Casimir inequalities for the spin-½ Heisenberg trimerized chain

Each cell n ∈ ℤ has spins aₙ, bₙ and cₙ of length ½ (ħ = 1), and

H = Σₙ [4 (aₙ·bₙ + bₙ·cₙ) + 3 cₙ·aₙ₊₁].

Bound the ground-state energy per cell, e, in exact rationals by adding angular momenta.

Bounds and percentage ranges are rounded outwards (lower ends down, upper ends up), but a fraction's decimal after ≈ is rounded to the nearest. The gap and percentages come from the printed bounds.

Averaged over n, let x = ⟨aₙ·bₙ + bₙ·cₙ⟩/2 and y = ⟨cₙ·aₙ₊₁⟩, so that e = 8x + 3y. A block here is two groups of spins, with one coupling inside each and one between them. The pairs in a group of total length A add up to [A(A + 1) − Σs(s + 1)]/2, and groups of lengths A ≥ B have a scalar product in [−B(A + 1), AB]. A block's lowest level, averaged over its images under the lattice's symmetries, is a linear inequality on the means, and a linear program combines these.

Single bonds give x ≥ −3/4 and y ≥ −3/4, so e ≥ −6 − 9/4 = −33/4 = −8.25.

Blocks of three spins:
- b₁·(a₁ + c₁) ≥ −½×(1 + 1), so x ≥ −1/2 (the last optimum had −3/4).
- c₁·(b₁ + a₂) ≥ −½×(1 + 1), so x + y ≥ −1 (was −3/2).
Then e = 5x + 3(x + y) ≥ −5/2 − 3 = −11/2 = −5.5. An optimal point is x = −1/2, y = −1/2. Such blocks of four, five or six gain nothing in x and y alone.

All two-group blocks of up to six among seven consecutive spins (ordered a₁, b₁, c₁, a₂, …), with 12 unknowns, stay at −11/2.

From above, take products of blocks in which two groups at full length are coupled to their least total spin. The projection theorem gives the moments, and a bond between blocks has their product. Periods of 1, 2 and 3 cells were searched.
- Single spins, repeated every two cells: point a₁, c₁, b₂ up and b₁, a₂, c₂ down. Then x = −1/4 and y = −1/4, so e ≤ −11/4 = −2.75.
- Pairs, repeated every two cells: couple a₁ with b₁ to a singlet, so that ⟨a₁·b₁⟩ = −3/4; likewise c₁ with a₂; likewise b₂ with c₂. Then x = (−2×3/4 + 2×0)/4 = −3/8 and y = (−3/4 + 0)/2 = −3/8, so e ≤ −33/8 = −4.125.
- Up to five spins, repeated every two cells: couple a₁ + c₁ (spin 1) with b₁ to total spin ½, pointing up, so that, for example, ⟨a₁·b₁⟩ = −1/2, ⟨aᶻ₁⟩ = 1/3 and ⟨bᶻ₁⟩ = −1/6; likewise a₂ + c₂ with b₂, pointing down. Then x = −1/2 and y = −1/9, so e ≤ −13/3 ≈ −4.3333.

Numerically, weighted clusters of 13 spins certify e ≥ −4.944 (0.3 s for the best cluster tried), and a matrix-product state of bond dimension 32 certifies e ≤ −4.899 (1 s). The gap between the rational bounds −11/2 and −13/3 is 1.17, about 24% of |e| ≈ 4.899. By the numerical bounds, the rational lower bound's own error is 47 to 52% of that gap.

The matrix-product state has x = −0.4656 and y = −0.3916 (uncertified). Its excess over −11/2 is the sum of each inequality's slack times its multiplier:

inequality | slack | multiplier | product
x ≥ −1/2 | 0.0344 | 5 | 0.1720
x + y ≥ −1 | 0.1428 | 3 | 0.4284

These products, from the rounded means, add up to 0.6004.

With coupling J on the y bonds, e = 8x + Jy. The inequalities above give:

J | optimal x, y | e ≥
0 to 8 | −1/2, −1/2 | −4 − (1/2)J
8 to 16 | −1/4, −3/4 | −2 − (3/4)J